Rydberg blockade on a 10-site fragment of the face-centred cubic lattice, at detuning Δ = −1

Among 10 atoms, the blockaded pairs are 1–2, 1–3, 1–4, 1–5, 2–3, 2–4, 2–7, 3–5, 3–7, 4–5, 4–6, 4–7, 4–8, 5–7, 5–8, 5–9, 6–8, 7–8, 7–10, 8–9, 8–10. No such pair may be doubly excited. In units of half the Rabi frequency, H = −Σ σˣᵢ − Δk on the allowed configurations, where k counts excited atoms and Δ = −1. Bound the lowest energy E₀.

Bounds, including those on Hψ/ψ, ⟨k⟩ and the cliques' levels, are rounded outwards (lower ones down, upper ones up). Widths come from the printed bounds.

Keeping the blockade only inside the cliques {1,2,3}, {4,6}, {5,8,9}, {7,10} enlarges the space, which can only lower the energy. Each clique is then a superatom whose drive grows as √size, with lowest level −(−1 + √(1 + 4×3))/2 > −1.303 and −(−1 + √(1 + 4×2))/2 = −1, so E₀ ≥ −2×1.303 − 2×1 = −4.606.

Off-diagonal elements are ≤ 0, so E₀ ≥ min Hψ/ψ for any ψ > 0 (Barta). The N(k) configurations with k excitations leave at most F(k) atoms free to be excited. Take ψ = 0.47ᵏ. Then Hψ/ψ (last column) is lowest for an excited set that leaves the most free:
k | N | such a set | its free atoms | F | −k/0.47 + k − 0.47F ≥
0 | 1 | {} | {1…10} | 10 | −4.7
1 | 10 | {6} | {1,2,3,5,7,9,10} | 7 | −4.42
2 | 24 | {6,9} | {1,2,3,7,10} | 5 | −4.61
3 | 19 | {6,9,10} | {1,2,3} | 3 | −4.8
4 | 6 | {1,6,7,9} | {} | 0 | −4.52
So this ψ gives E₀ ≥ −4.80. From above, ψ = 0.4ᵏ weights the rows by N×0.16ᵏ ≈ 1, 1.60, 0.614, 0.0778, 0.00393. The unrounded weights give ⟨k⟩ ≥ 0.933, so E₀ ≤ −(−1 + 2/0.4)⟨k⟩ ≤ −3.73.

Now let ψ be any function of k. Barta gives E₀ ≥ −4.58 if every ratio r(k) = ψ(k+1)/ψ(k) has F(k)r(k) ≤ 4.58 + k − k/r(k−1). Rounding each down:
  r(0) = 4.58/10 → 0.458
  r(1) = (4.58 + 1 − 1/0.458)/7 → 0.485
  r(2) = (4.58 + 2 − 2/0.485)/5 → 0.491
  r(3) = (4.58 + 3 − 3/0.491)/3 → 0.49
and finally 4.58 + 4 − 4/0.49 ≈ 0.42 ≥ 0. This is a tridiagonal eigenproblem with squared off-diagonals (k+1)F(k) = 10, 14, 15, 12. Rayleigh's upper bound replaces F(k) by its mean (k+1)N(k+1)/N(k), giving 10, 2²×24/10 ≈ 9.60, 3²×19/24 ≈ 7.13, 4²×6/19 ≈ 5.05.

Or each excited atom brings its own factor:
atoms | neighbours | factor | true occupation ≈
6, 9, 10 | 6: {4,8} | 0.56 | 0.20
1, 2, 3 | 1: {2,3,4,5} | 0.42 | 0.10
4, 5, 7 | 4: {1,2,5,6,7,8} | 0.4 | 0.05
8 | 8: {4,5,6,7,9,10} | 0.25 | 0.03
Of the 60 configurations, none is worse than the first of these three:
  {1,6,7,9} excited, none free: 4 − 1/0.42 − 2/0.56 − 1/0.4 ≥ −4.453
  none excited, all free: −3×0.42 − 3×0.4 − 3×0.56 − 0.25 ≥ −4.390
  {1,8} excited, none free: 2 − 1/0.42 − 1/0.25 ≥ −4.381
So E₀ ≥ −4.453, against −4.80 with one factor.

Barta's and Rayleigh's bounds, each optimized separately, with parameters counted after symmetry and widths relative to the 3.86 that driving provably gains:
  ψ(k), from the two tridiagonal eigenvalues (4 parameters): [−4.5704, −3.7553], 21%
  a factor per excited atom (4 parameters): [−4.4089, −3.8516], 14%
  × a function of k (7 parameters): [−4.0641, −3.8551], 5.4%
  × a factor per free atom (10 parameters): [−3.8750, −3.8598], 0.39%
  × second-neighbour pair factors (14 parameters): [−3.8614, −3.8600], 0.036%
  eigenvector (all 60 configurations): [−3.8601, −3.8600]

Elsewhere ψ(k) gives [−2.17, −2.00] at Δ = −4, [−6.33, −4.99] at Δ = 0, [−11.70, −10.02] at Δ = 2 and [−80.60, −80.25] at Δ = 20. For large Δ the ends approach −4Δ − 12/Δ and −4Δ − 5.05/Δ.